Borromean windows of AABB and its parts, in Gaussian wells

Particles move in the three-dimensional continuum at zero total momentum, with H = Σkᵢpᵢ² + gΣxᵢⱼ v(rᵢⱼ), p = −i∇ and v(r) = −exp(−r²). Here k = ħ²/2m is 1/3 for A and 1 for B, and x is 0.4 for AA, 1 for AB and 0.75 for BB. Like particles are bosons. For AAB, ABB and AABB, numbered as written, bound the critical g above which H has negative spectrum. Which can be bound while none of their parts is?

Bounds are rounded outwards (lower ones down, upper ones up), which can only narrow a proved window. The table's ratios come from the printed bounds, and are also rounded outwards.

Counting nodes at zero energy shows that p² + gv first binds at g₀ ∈ [2.684, 2.6841]. So a pair binds at g₀(kᵢ + kⱼ)/x, which is in [4.473, 4.474] for AA, [3.578, 3.579] for AB and [7.157, 7.158] for BB.
If the kinetic energy T is at least Σaᵢⱼpᵢⱼ², with each pᵢⱼ conjugate to rᵢⱼ, then H ≥ 0 for g ≤ g₀ min(a/x). The naive shares (kᵢ + kⱼ)/(number of bodies − 1) drop each pair's overall motion, and Hall and Post's (kᵢ + kⱼ)(mᵢ + mⱼ)/Σm do not. Better still, take a simplex with squared edges Dᵢⱼ, put (Dⱼₗ − Dᵢₗ)/2Dᵢⱼ of each spectator's pₗ into pᵢⱼ, match T whenever pᵢ = −pⱼ and the rest vanish, and tune D until a is nearly proportional to x. Shares and their equations are exact rationals, used unrounded, and decimals of a/x are rounded down. In the other direction, a trial state has negative energy above g = ⟨T⟩/⟨−Σxv⟩.

AAB. For AA and AB, the naive a/x = (5/6, 2/3) gives 1.789, and Hall and Post's (10/7, 16/21) gives 2.044. Edges D₁₂ = 17 and D₁₃ = 21 give p₁₂ = (p₁ − p₂)/2 and p₁₃ = (p₁ − p₃)/2 + (2/21)p₂. Matching needs
a₁₂ + 0.3277 a₁₃ ≈ 0.6667
(1/4) a₁₂ + 1.3543 a₁₃ ≈ 1.333
so T ≈ 0.3662 p₁₂² + 0.9169 (p₁₃² + p₂₃²). Now a/x ≥ (0.9155, 0.9169), and nothing binds up to 2.457. A Gaussian with ⟨r²⟩ ≈ (2.58, 3.11) has ⟨T⟩ ≤ 1.645 and ⟨Σxv⟩ ≤ −0.4598, so its energy is negative from g = 3.578.

ABB. For AB and BB, the naive a/x = (2/3, 4/3) gives 1.789, and Hall and Post's (16/15, 16/15) gives 2.862. Edges D₁₂ = 2 and D₂₃ = 3 give p₁₂ = (p₁ − p₂)/2 + (1/4)p₃ and p₂₃ = (p₂ − p₃)/2. Matching needs
(17/16) a₁₂ + (1/4) a₂₃ = 4/3
(9/8) a₁₂ + a₂₃ = 2
so T = (16/15) (p₁₂² + p₁₃²) + (4/5) p₂₃². Now a/x ≥ (16/15, 16/15), and nothing binds up to 2.862. A Gaussian with ⟨r²⟩ ≈ (2.79, 4.11) has ⟨T⟩ ≤ 2.161 and ⟨Σxv⟩ ≤ −0.5176, so its energy is negative from g = 4.176.

AABB. For AA, AB and BB, the naive a/x = (5/9, 4/9, 8/9) gives 1.192, and Hall and Post's (5/4, 2/3, 2/3) gives 1.789. Edges D₁₂ = 41, D₁₃ = 58 and D₃₄ = 81 give p₁₂ = (p₁ − p₂)/2, p₁₃ = (p₁ − p₃)/2 + (17/116)p₂ + (23/116)p₄ and p₃₄ = (p₃ − p₄)/2. Matching needs
a₁₂ + 0.4997 a₁₃ ≈ 0.6667
(1/4) a₁₂ + 1.5117 a₁₃ + (1/4) a₃₄ ≈ 1.333
1.9504 a₁₃ + a₃₄ ≈ 2
so T ≈ 0.2962 p₁₂² + 0.7414 (p₁₃² + p₁₄² + p₂₃² + p₂₄²) + 0.5540 p₃₄². Now a/x ≥ (0.7404, 0.7413, 0.7387), and nothing binds up to 1.982. A Gaussian with ⟨r²⟩ ≈ (2.22, 3.01, 4.12) has ⟨T⟩ ≤ 2.825 and ⟨Σxv⟩ ≤ −0.9742, so its energy is negative from g = 2.900.

Sums of correlated Gaussians (their number and time in brackets) give upper bounds. The last column is the critical g relative to the g at which one of the cluster's pairs first binds, so it is at most 1.
cluster | critical g ≥ | ≤, small basis | ≤, large basis | ratio
AAB | 2.457 | 2.944 (8, 0.2 s) | 2.930 (32, 1.3 s) | [0.686, 0.819]
ABB | 2.862 | 3.354 (8, 0.2 s) | 3.336 (32, 1.2 s) | [0.799, 0.933]
AABB | 1.982 | 2.500 (10, 0.5 s) | 2.494 (48, 8.7 s) | [0.553, 0.698]
AAB is bound with no bound part for 2.930 < g ≤ 3.578. ABB is bound with no bound part for 3.336 < g ≤ 3.578. AABB has negative spectrum before any pair does, but AAB is only excluded up to 2.457, so which of them binds first is undecided.